Bounds on the spin states of a dimer of σ-bonded four-orbital ions with 13 electrons

The cluster has eight orbitals and 13 electrons, with model parameters in eV:
- ions A and B: orbitals σ, a, b and c at ε = 0; U = 2, J = 0.3
Each atom has Σ εᵢnᵢ + U Σ nᵢ↑nᵢ↓, plus Kanamori's (U − 5J/2)nᵢnⱼ − 2J Sᵢ·Sⱼ + J(c†ᵢ↑c†ᵢ↓cⱼ↓cⱼ↑ + h.c.) for each pair of its orbitals. The hopping −t Σσ (c†ᵢσ cⱼσ + h.c.) has t = 1 for A(σ)–B(σ).

E(S) is this finite model's lowest energy with total spin S, measured from 48.6 eV, the rounded minimum without hopping. Which spin is lowest, and how much of the Hilbert space does a proof need?

Bounds are rounded outwards (lower ones down, upper ones up, after a tiny safety margin that can shift even round values). Differences and percentages come from the printed numbers.

Write n(s) for an atom with n electrons and spin s. The atomic multiplets used below are
- A and B: 5(1/2) at 13.7 and 14.6; 6(1) at 20.1; 6(0) at 20.7 and 21.9; 7(1/2) at 28.5; 8(0) at 38

Sort the states of spin S into classes by the multiplet on each atom, merging classes that differ by a symmetry of the bond pattern. If a state's parts have lengths xₖ, then ⟨H⟩ ≥ Σ fₖxₖ² − 2Σ τₖₗxₖxₗ, where fₖ is class k's atomic energy and τₖₗ, for l < k, is the norm of the hopping between two classes. So this comparison matrix's lowest eigenvalue bounds E(S) from below. H also conserves the parity of the electron count in each of {A(σ), B(σ)}, A(a), A(b), A(c), B(a), B(b) and B(c), so each parity sector can have its own matrix, and E(S) is at least the least of their bounds. Numerically a lowest state lies in (even, odd, even, even, even, even, even) for S = 1/2 and (odd, even, even, odd, even, odd, even) for S = 3/2. There the matrix has five classes for S = 1/2 and one class for S = 3/2. Hopping within a class lowers f by the amount shown.

class | A B | f | τ to earlier rows, S = 1/2 | τ to earlier rows, S = 3/2 | x² at the bound, S = 1/2 | true weight
1 | 7(1/2) 6(1) | 0 | – | 1.00 within | 0.491 | 0.556
2 | 7(1/2) 6(0) | 0.6 | 1.06 to 1, 0.612 within | no such state | 0.402 | 0.352
3 | 7(1/2) 6(0) | 1.8 | 0.612 to 1, 0.354 to 2 | no such state | 0.037 | 0.033
4 | 8(0) 5(1/2) | 3.1 | 1.00 to 1, 0.577 to 2 | no such state | 0.052 | 0.044
5 | 8(0) 5(1/2) | 4 | 0.707 to 1, 0.408 to 2 | no such state | 0.018 | 0.015

With their entries unrounded, the matrices' lowest eigenvalues are at least −1.588 and −1.001. Next, keep all states below a cut in f. Alone they give an upper bound. Keeping their coupling to the rest, whose own block is replaced by floors from its comparison matrix, gives a lower bound. For S = 1/2 the cuts keep 120 and 128 of 168 states. The last row is a verified diagonalization, and the others took 0.2 s in all.

method | E(1/2) | E(3/2)
classes by charge alone | ≥ −1.448 | ≥ −1.287
classes by multiplet | ≥ −2.116 | ≥ −1.287
classes by multiplet and parity | ≥ −1.588 | ≥ −1.001
cut at 1 eV | [−1.280, −0.899] | [−1.001, −0.999]
cut at 3 eV | [−1.280, −1.007] | [−1.001, −0.999]
all states | [−1.2800, −1.2799] | [−1.0001, −0.9999]

For S = 1/2 the multiplet bound in the sector shown misses the last row's upper end by 0.3081 eV, or 24% of |E(1/2)|, which measures the gain from hopping. Making the true state's couplings between classes all negative changes nothing, so the slack comes from its parts not attaining the norms and floors. Finer classes needn't help: for S = 1/2, splitting the charge classes by multiplet lowers the bound. The ground state is a doublet, and the quartet is 279.8 to 280.1 meV higher. Given its upper bound, the rows down to classes by multiplet and parity already exclude the other spin shown.

With every hopping scaled, the bound by multiplet and parity and a numerical eigenvector give these brackets.

factor | E(1/2) | E(3/2) | width/|E(1/2)|
0.25 | [−0.195, −0.176] | [−0.25001, −0.24999] | 11%
0.5 | [−0.581, −0.462] | [−0.50001, −0.49999] | 26%
1.5 | [−2.681, −2.181] | [−1.50001, −1.49999] | 23%
2 | [−3.807, −3.120] | [−2.00001, −1.99999] | 22%